Temple's inequality by Wick ordering in two dimensions

(a) A particle in two dimensions has H = −∇² + V with V = x⁴/4 + x²y²/4 + y⁴/4 + 4x² + y² (ħ²/2m = 1). E₀ is its lowest energy. Enclose E₀ from the mean and variance of H in a Gaussian.
(b) As in (a), with V = x⁴/2 + x²y²/4 + y⁴/4 + 4x² + y².
(c) As in (a), with V = 2x⁴ + x²y²/4 + y⁴/4 + 4x² + y².

Bounds are rounded outwards (lower ones down, upper ones up), and energy variances are rounded up. Gaps and percentages come from the rounded numbers as printed.

(a) The ground state is unchanged by every reversal of coordinates that keeps V; let E₁ be the next such level. With V₀ = 4x² + 9y²/4,
  V − V₀ = (1/4)(x² + y²/2 − 2)² + (3/16)(y² − 2)² + x² − 7/4
V₀'s first such excited state is the one that grows as y² times its Gaussian, at 2 + 3/2 + 3 + 3 = 19/2, so E₁ ≥ 19/2 − 7/4 = 31/4 = ρ. If E₁ ≥ ρ, then (H − E₀)(H − ρ) ≥ 0, so a state of mean energy η < ρ and variance σ² gives Temple's bounds η − σ²/(ρ − η) ≤ E₀ ≤ η.

If a Gaussian φ² gives x the variance α, the Wick powers :x²: = x² − α, :x³: = x³ − 3αx and :x⁴: = x⁴ − 6αx² + 3α² are orthogonal, with ⟨(:xⁿ:)²⟩ = n!αⁿ. Mixed powers are their products. In them, the constant term of Hφ/φ is η and the rest gives σ².

Take φ = e^(−x² − 3y²/4), with variances (1/4, 1/3). Then
  Hφ/φ = x⁴/4 + x²y²/4 + y⁴/4 − 5y²/4 + 7/2
    = (1/4):x⁴: + (1/4):x²y²: + (1/4):y⁴: + (11/24):x²: − (11/16):y²: + 207/64
  σ² = (1/4)²(3/32) + (1/4)²(1/36) + (1/4)²(8/27) + (11/24)²(1/8) + (11/16)²(2/9) ≤ 0.158
with 66% of that from :y²:. So η = 207/64 and E₀ ≥ 207/64 − 0.158/(31/4 − 207/64) > 3.199.

So 3.199 ≤ E₀ ≤ 3.235, a gap of 1.1% of the zero-point energy. Numerically (uncertified) E₀ ≈ 3.2100. On the same scale the lower bound misses it by 0.34%, and the upper by 0.78%.

(b) With V₀ = 4x² + 9y²/4,
  V − V₀ = (1/2)(x² + y²/4)² + (7/32)(y² − 20/7)² − 25/14
V₀'s first such excited state is the one that grows as y² times its Gaussian, at 2 + 3/2 + 3 + 3 = 19/2, so E₁ ≥ 19/2 − 25/14 = 54/7 = ρ.

Take φ = e^(−x² − 3y²/4), with variances (1/4, 1/3). Then
  Hφ/φ = x⁴/2 + x²y²/4 + y⁴/4 − 5y²/4 + 7/2
    = (1/2):x⁴: + (1/4):x²y²: + (1/4):y⁴: + (5/6):x²: − (11/16):y²: + 105/32
  σ² = (1/2)²(3/32) + (1/4)²(1/36) + (1/4)²(8/27) + (5/6)²(1/8) + (11/16)²(2/9) ≤ 0.236
with 45% of that from :y²:. So η = 105/32 and E₀ ≥ 105/32 − 0.236/(54/7 − 105/32) > 3.2280.

Take φ = e^(−9x²/8 − 2y²/3), with variances (2/9, 3/8). Then
  Hφ/φ = x⁴/2 + x²y²/4 + y⁴/4 − 17x²/16 − 7y²/9 + 43/12
    = (1/2):x⁴: + (1/4):x²y²: + (1/4):y⁴: − (29/96):x²: − (23/144):y²: + 22505/6912
  σ² = (1/2)²(128/2187) + (1/4)²(1/36) + (1/4)²(243/512) + (29/96)²(8/81) + (23/144)²(9/32) ≤ 0.0623
with 48% of that from :y⁴:. So η = 22505/6912 and E₀ ≥ 22505/6912 − 0.0623/(54/7 − 22505/6912) > 3.2419.

So 3.2419 ≤ E₀ ≤ 3.2560, a gap of 0.43% of the zero-point energy. Numerically (uncertified) E₀ ≈ 3.24999. On the same scale the lower bounds 3.2280 and 3.2419 miss it by 0.68% and 0.25%, and the upper bounds 3.2813 and 3.2560 by 0.96% and 0.18%.

(c) With V₀ = 25x²/4 + 9y²/4,
  V − V₀ = 2(x² + y²/16 − 9/16)² + (31/128)(y² − 71/31)² − 59/31
V₀'s first such excited state is the one that grows as y² times its Gaussian, at 5/2 + 3/2 + 3 + 3 = 10, so E₁ ≥ 10 − 59/31 > 8 = ρ.

Take φ = e^(−3x²/2 − y²/2), with variances (1/6, 1/2). Then
  Hφ/φ = 2x⁴ + x²y²/4 + y⁴/4 − 5x² + 4
    = 2:x⁴: + (1/4):x²y²: + (1/4):y⁴: − (23/8):x²: + (19/24):y²: + 85/24
  σ² = 2²(1/54) + (1/4)²(1/36) + (1/4)²(3/2) + (23/8)²(1/18) + (19/24)²(1/2) ≤ 0.943
with 49% of that from :x²:. So η = 85/24 and E₀ ≥ 85/24 − 0.943/(8 − 85/24) > 3.330.

Take φ = e^(−5x²/4 − 5y²/8), with variances (1/5, 2/5). Then
  Hφ/φ = 2x⁴ + x²y²/4 + y⁴/4 − 9x²/4 − 9y²/16 + 15/4
    = 2:x⁴: + (1/4):x²y²: + (1/4):y⁴: + (1/4):x²: + (7/80):y²: + 691/200
  σ² = 2²(24/625) + (1/4)²(16/625) + (1/4)²(384/625) + (1/4)²(2/25) + (7/80)²(8/25) ≤ 0.202
with 76% of that from :x⁴:. So η = 691/200 and E₀ ≥ 691/200 − 0.202/(8 − 691/200) = 6139/1800 > 3.410.

So 3.410 ≤ E₀ ≤ 3.455, a gap of 1.3% of the zero-point energy. Numerically (uncertified) E₀ ≈ 3.4454. On the same scale the lower bounds 3.330 and 3.410 miss it by 3.3% and 1.0%, and the upper bounds 3.542 and 3.455 by 2.8% and 0.28%.